The order of levels in a three-term power-law potential in three dimensions

(a) A particle in three dimensions has H = −∇² + V with V = r³/4 + r/2 − 1/r (ħ²/2m = 1). Let E(n, ℓ) be the level with n radial nodes and angular momentum ℓ ≥ 0. Place E(1, 0) among the nodeless levels E(0, ℓ).
(b) As in (a), with V = r³/4 + 4r − 1/r.

Bounds are rounded outwards (lower ones down, upper ones up). Percentages come from the rounded numbers as printed.

(a) Sector ℓ = 0. Here ∇²ψ = ψ″ + 2ψ′/r, with weight r². Let ξ = P exp(−∫W dr) have one node. States that vanish at ξ's node form a subspace of codimension one, on which Barta's argument works on each side, so E(1, 0) ≥ inf U with U = Hξ/ξ = V + div W − W² + (2WP′ − ∇²P)/P and div W = W′ + 2W/r. W is chosen to cancel the pole, and primes mean d/dr. Take P = r − 9/8 and W = 64r/81. Then
  2WP′ − ∇²P = 128r/81 − 2/r = (128/81 + 16/(9r))(r − 9/8)
  V + div W − W² = r³/4 − 4096r²/6561 + r/2 + 64/27 − 1/r
  U = r³/4 − 4096r²/6561 + r/2 + 320/81 + 7/(9r)
  r(U − 23/5) = r⁴/4 − 4096r³/6561 + r²/2 − 263r/405 + 7/9 = (r − 3/2)²(r²/4 + 3299r/26244 + 11009/34992) + 113r/9720 + 1087/15552 ≥ 0
so E(1, 0) ≥ 23/5 = 4.6.

Take φ = r^(3/2) e^(−5r/2) and the orthogonal χ = (r − 6/5)φ. Matrix elements are taken as (g, Hh) = ∫(g′h′ + Vgh). Averaging over the normalized φ², ⟨rⁿ⁺¹⟩/⟨rⁿ⟩ = (n + 6)/5, so ⟨1/r²⟩ = 5/4, ⟨1/r⟩ = 1, ⟨r⟩ = 6/5, ⟨r²⟩ = 42/25, ⟨r³⟩ = 336/125, ⟨r⁴⟩ = 3024/625 and ⟨r⁵⟩ = 6048/625. Then
  (φ, Hφ) = ⟨r³/4 + r/2 + 25/4 − 17/(2r) + 9/(4r²)⟩ = 84/125 + 3/5 + 25/4 − 17/2 + 45/16 = 3669/2000
  (φ, Hχ) = ⟨r⁴/4 − 3r³/10 + r²/2 + 113r/20 − 37/2 + 279/(20r) − 27/(10r²)⟩ = 756/625 − 504/625 + 21/25 + 339/50 − 37/2 + 279/20 − 27/8 = 491/5000
  (χ, Hχ) = ⟨r⁵/4 − 3r⁴/5 + 43r³/50 + 101r²/20 − 1389r/50 + 833/20 − 531/(25r) + 81/(25r²)⟩ = 1512/625 − 9072/3125 + 7224/3125 + 2121/250 − 4167/125 + 833/20 − 531/25 + 81/20 = 4487/3125
  ‖χ‖² = ⟨r² − 12r/5 + 36/25⟩ = 42/25 − 72/25 + 36/25 = 6/25
The Ritz values solve (E − 3669/2000)(E − 4487/750) = 241081/6000000, so E(0, 0) ≤ 46903/12000 − √((24889/12000)² + 241081/6000000) < 1.83 and E(1, 0) ≤ 46903/12000 + √((24889/12000)² + 241081/6000000) < 6.00.

Sector ℓ = 1, where ψ = rf(r) times a harmonic and the weight is r⁴. The state f = e^(−a²r²/2) has ⟨rⁿ⁺²⟩/⟨rⁿ⟩ = (n + 5)/(2a²) and ⟨r⟩ = 8/(3√π·a), and kinetic energy 5a²/2. So ⟨H⟩ = 5a²/2 + 2/(√π·a³) + 4/(3√π·a) − 4a/(3√π), which has a minimum near a = 0.995, and a = 1 gives E(0, 1) ≤ 5/2 + 2/√π + 4/(3√π) − 4/(3√π) = 5/2 + 2/√π < 3.63.

Sector ℓ = 3, where ψ = r³f(r) times a harmonic and the weight is r⁸. Here H ≥ inf U with U = V + div W − W² and div W = W′ + 8W/r. For W = 2,
  div W = 16/r and W² = 4
  U = r³/4 + r/2 − 4 + 15/r
  r(U − 32/5) = r⁴/4 + r²/2 − 52r/5 + 15 = (r − 2)²(r²/4 + r + 33/10) + (1/5)(r − 3)² ≥ 0
so E(0, 3) ≥ 32/5 = 6.4.

So E(0, 1) < E(1, 0) < E(0, 3), with 4.60 ≤ E(1, 0) ≤ 6.00, a width of 36% of its numerical height above E(0, 0). These bounds don't place E(0, 2). Numerically (uncertified), E(1, 0) ≈ 5.354, E(0, 0) ≈ 1.471, E(0, 1) ≈ 3.627, E(0, 2) ≈ 5.604 and E(0, 3) ≈ 7.590.

(b) Sector ℓ = 0. Here ∇²ψ = ψ″ + 2ψ′/r, with weight r². Take P = r − 7/8 and W = 64r/49. Then
  2WP′ − ∇²P = 128r/49 − 2/r = (128/49 + 16/(7r))(r − 7/8)
  V + div W − W² = r³/4 − 4096r²/2401 + 4r + 192/49 − 1/r
  U = r³/4 − 4096r²/2401 + 4r + 320/49 + 9/(7r)
  r(U − 41/4) = r⁴/4 − 4096r³/2401 + 4r² − 729r/196 + 9/7 = (r − 21/8)²[(1/4)(r − 4/5)² + 86r/36015 + 228/8575] + 479r³/115248 + 289r²/87808 ≥ 0
so E(1, 0) ≥ 41/4 = 10.25.

Take φ = r e^(−5r/2) and the orthogonal χ = (r − 1)φ. Averaging over the normalized φ², ⟨rⁿ⁺¹⟩/⟨rⁿ⟩ = (n + 5)/5, so ⟨1/r²⟩ = 25/12, ⟨1/r⟩ = 5/4, ⟨r⟩ = 1, ⟨r²⟩ = 6/5, ⟨r³⟩ = 42/25, ⟨r⁴⟩ = 336/125 and ⟨r⁵⟩ = 3024/625. Then
  (φ, Hφ) = ⟨r³/4 + 4r + 25/4 − 6/r + 1/r²⟩ = 21/50 + 4 + 25/4 − 15/2 + 25/12 = 394/75
  (φ, Hχ) = ⟨r⁴/4 − r³/4 + 4r² + 9r/4 − 59/4 + 8/r − 1/r²⟩ = 84/125 − 21/50 + 24/5 + 9/4 − 59/4 + 10 − 25/12 = 703/1500
  (χ, Hχ) = ⟨r⁵/4 − r⁴/2 + 17r³/4 − 7r²/4 − 39r/2 + 109/4 − 10/r + 1/r²⟩ = 756/625 − 168/125 + 357/50 − 21/10 − 39/2 + 109/4 − 25/2 + 25/12 = 4198/1875
  ‖χ‖² = ⟨r² − 2r + 1⟩ = 6/5 − 2 + 1 = 1/5
The Ritz values solve (E − 394/75)(E − 4198/375) = 494209/450000, so E(0, 0) ≤ 1028/125 − √((1114/375)² + 494209/450000) < 5.08 and E(1, 0) ≤ 1028/125 + √((1114/375)² + 494209/450000) < 11.38.

Sector ℓ = 1, where ψ = rf(r) times a harmonic and the weight is r⁴. The state f = e^(−a²r²/2) has ⟨rⁿ⁺²⟩/⟨rⁿ⟩ = (n + 5)/(2a²) and ⟨r⟩ = 8/(3√π·a), and kinetic energy 5a²/2. So ⟨H⟩ = 5a²/2 + 2/(√π·a³) + 32/(3√π·a) − 4a/(3√π), which has a minimum near a = 1.23, and a = 5/4 gives E(0, 1) ≤ 125/32 + 128/(125√π) + 128/(15√π) − 5/(3√π) < 8.36.

Sector ℓ = 3, where ψ = r³f(r) times a harmonic and the weight is r⁸. Here H ≥ inf U with U = V + div W − W² and div W = W′ + 8W/r. For W = 2,
  div W = 16/r and W² = 4
  U = r³/4 + 4r − 4 + 15/r
  r(U − 51/4) = r⁴/4 + 4r² − 67r/4 + 15 = (r − 3/2)²(r²/4 + 3r/4 + 335/144) + (121/36)(r − 75/44)² ≥ 0
so E(0, 3) ≥ 51/4 = 12.75.

So E(0, 1) < E(1, 0) < E(0, 3), with 10.25 ≤ E(1, 0) ≤ 11.38, a width of 19% of its numerical height above E(0, 0). These bounds don't place E(0, 2). Numerically (uncertified), E(1, 0) ≈ 10.693, E(0, 0) ≈ 4.725, E(0, 1) ≈ 8.340, E(0, 2) ≈ 11.374 and E(0, 3) ≈ 14.218.